The saturation field of the Hubbard model on the diamond chain

Spin-½ electrons move on an infinite one-dimensional lattice with sites A, B and C in each cell. Each cell's bonds, with the far end's cell offset in brackets, are A–B, A–C, B–A(1), C–A(1). Coordination numbers are 4 for A, and 2 for B and C.

  H = −Σ_bonds t T_ij + Σ_sites U d_i,

with T_ij = Σ_σ (c†_iσ c_jσ + h.c.), n_i = n_i↑ + n_i↓ and d_i = n_i↑ n_i↓. Here t = 1 and U = 3. There is n = 1 electron per site. A field adds −ω times the total Sᶻ. What is the least ω = ω_c at which the state with all spins up is a ground state?

Bounds are rounded outwards (lower ones down, upper ones up), and Lanczos's values of Δ up; a tiny safety margin can shift even round values. Percentages come from the printed bounds.

A lower bound on ω_c. The polarized state cannot hop, and is an eigenstate of H with energy 0 per site. If one flipped spin changes H by Δ, a dilute gas of them wins for ω < −Δ. Apply 2 S⁻_A − S⁻_B − S⁻_C, summed over the cells R with phase exp(ikR) at k = 0. Lanczos's recursion from this state has the diagonal elements 0, 3, 3, 3, 3 and squared couplings 12, 12, 16/3, 32/3. Two vectors give Δ = 1.5 − √(2.25 + 12) ≤ −2.2749, and further ones −2.9999, −3.1245 and −3.1806.
A larger basis has every configuration, up to translation, that H reaches in a few steps from a flip within one site. With 113 of them, the lowest Δ is about −3.209 at k = 0, −3.166 at π/6, −3.040 at π/3, −2.834 at π/2, −2.559 at 2π/3, −2.235 at 5π/6 and −2.000 at π. At k = 0 the proved bounds are:
steps | configurations | ω_c is at least
1 | 11 | 2.2749
2 | 23 | 2.9999
3 | 31 | 3.1352
4 | 41 | 3.1806
6 | 59 | 3.2042
9 | 85 | 3.2084
12 | 113 | 3.2087
The flip can also fall apart. A hole at k = 0 changes H by at most −2.8284, and a distant down electron at k = 0 by at most 0.1716, so ω_c ≥ 2.6568, which is no better.

An upper bound. Spread the terms of one cell of H − ωSᶻ − μ Σ n_i over equivalent places in a cluster operator h. The whole is then a positive sum of symmetric copies of h, so if all spins up is lowest in each, it is an exact ground state. The table has the least ω for which this was proved, with each type of term's total shared equally and with the shares optimized. The equivalent sites are B ~ C. Sites are named by position, so B1 is site B of cell 1.
row | sites | bonds | equal weights | optimized | excess over 3.2087 | seconds
(a) | A0 B0 | 1 | 4.353 | 4.353 | 36% | <0.1
(b) | A0 B0 C0 | 2 | 4.055 | 4.055 | 26% | <0.1
(c) | A0 B0 A1 | 2 | 3.853 | 3.853 | 20% | <0.1
(d) | A0 B0 C0 A1 | 4 | 3.705 | 3.705 | 15% | <0.1
(e) | A0 B0 C0 A1 B1 | 5 | 3.921 | 3.593 | 12% | 0.2
(f) | A0 B0 C0 A1 B1 C1 | 6 | 4.069 | 3.503 | 9.2% | 0.5
(g) | A0 B0 C0 A1 B1 C1 A2 | 8 | 3.913 | 3.400 | 6.0% | 2

Row (a), with sites numbered from 1 as listed, has bonds 12. At ω = 4.36 and μ = 1.5, take
  h = −4 T_12 + 3 d_1 + 6 d_2 − 1.5 n_1 − 3 n_2 − 4.36 Sᶻ_1 − 8.72 Sᶻ_2.
All spins up has −11.04. With Sᶻ lower by ½, 1, 3/2, … the lowest levels exceed that by about 1.12, 0.01, 8.05, 13.08. So ω_c ≤ 4.36. The table's 4.353 has a separate certificate, not shown, with less rounded coefficients.

Row (b) has bonds 12 13. At ω = 4.06 and μ = 0.802, take
  h = −4(T_12 + T_13)/2 + 3 d_1 + 6(d_2 + d_3)/2 − 0.802 n_1 − 1.604(n_2 + n_3)/2 − 4.06 Sᶻ_1 − 8.12(Sᶻ_2 + Sᶻ_3)/2.
All spins up has −8.496. The levels exceed that by about 0.004, 0.006, 2.12, 4.07, 8.12, 12.18. So ω_c ≤ 4.06. The table's 4.055 has a separate certificate.

Row (e) has bonds 12 13 24 34 45. At ω = 3.6 and μ = 1.5, take
  h = −0.654(T_12 + T_13)/2 − 2.458(T_24 + T_34)/2 − 0.888 T_45 − 0.292 d_1 + 3.292 d_4 + 4.906(d_2 + d_3)/2 + 1.094 d_5 + 0.146 n_1 − 1.646 n_4 − 2.453(n_2 + n_3)/2 − 0.547 n_5 − 0.592 Sᶻ_1 − 3.008 Sᶻ_4 − 5.605(Sᶻ_2 + Sᶻ_3)/2 − 1.595 Sᶻ_5.
All spins up has −9.9. The levels exceed that by about 0.002, 0.004, 0.26, 0.66, 1.96, 2.70, 4.73, 5.41, 8.76, 10.80. So ω_c ≤ 3.6. The table's 3.593 has a separate certificate.

Row (f) has bonds 12 13 24 34 45 46. At ω = 3.51 and μ = 1.5, take
  h = −0.497(T_12 + T_13)/2 − 2.025(T_24 + T_34)/2 − 1.478(T_45 + T_46)/2 − 0.229 d_1 + 3.229 d_4 + 4.056(d_2 + d_3)/2 + 1.944(d_5 + d_6)/2 + 0.114 n_1 − 1.614 n_4 − 2.028(n_2 + n_3)/2 − 0.972(n_5 + n_6)/2 − 0.441 Sᶻ_1 − 3.069 Sᶻ_4 − 4.437(Sᶻ_2 + Sᶻ_3)/2 − 2.583(Sᶻ_5 + Sᶻ_6)/2.
All spins up has −9.765. The levels exceed that by about 0.001, 0.004, 0.17, 0.47, 1.36, 1.74, 2.88, 3.51, 5.02, 5.56, 8.71, 10.53. So ω_c ≤ 3.51. The table's 3.503 has a separate certificate.

Row (g) is best, and equal weights reach only 3.705. Result: 3.2087 ≤ ω_c ≤ 3.4. So no larger complex can lie more than 0.1913 per flip below the best of the trial states. The upper bound comes from row (g), by a separate certificate that is not shown.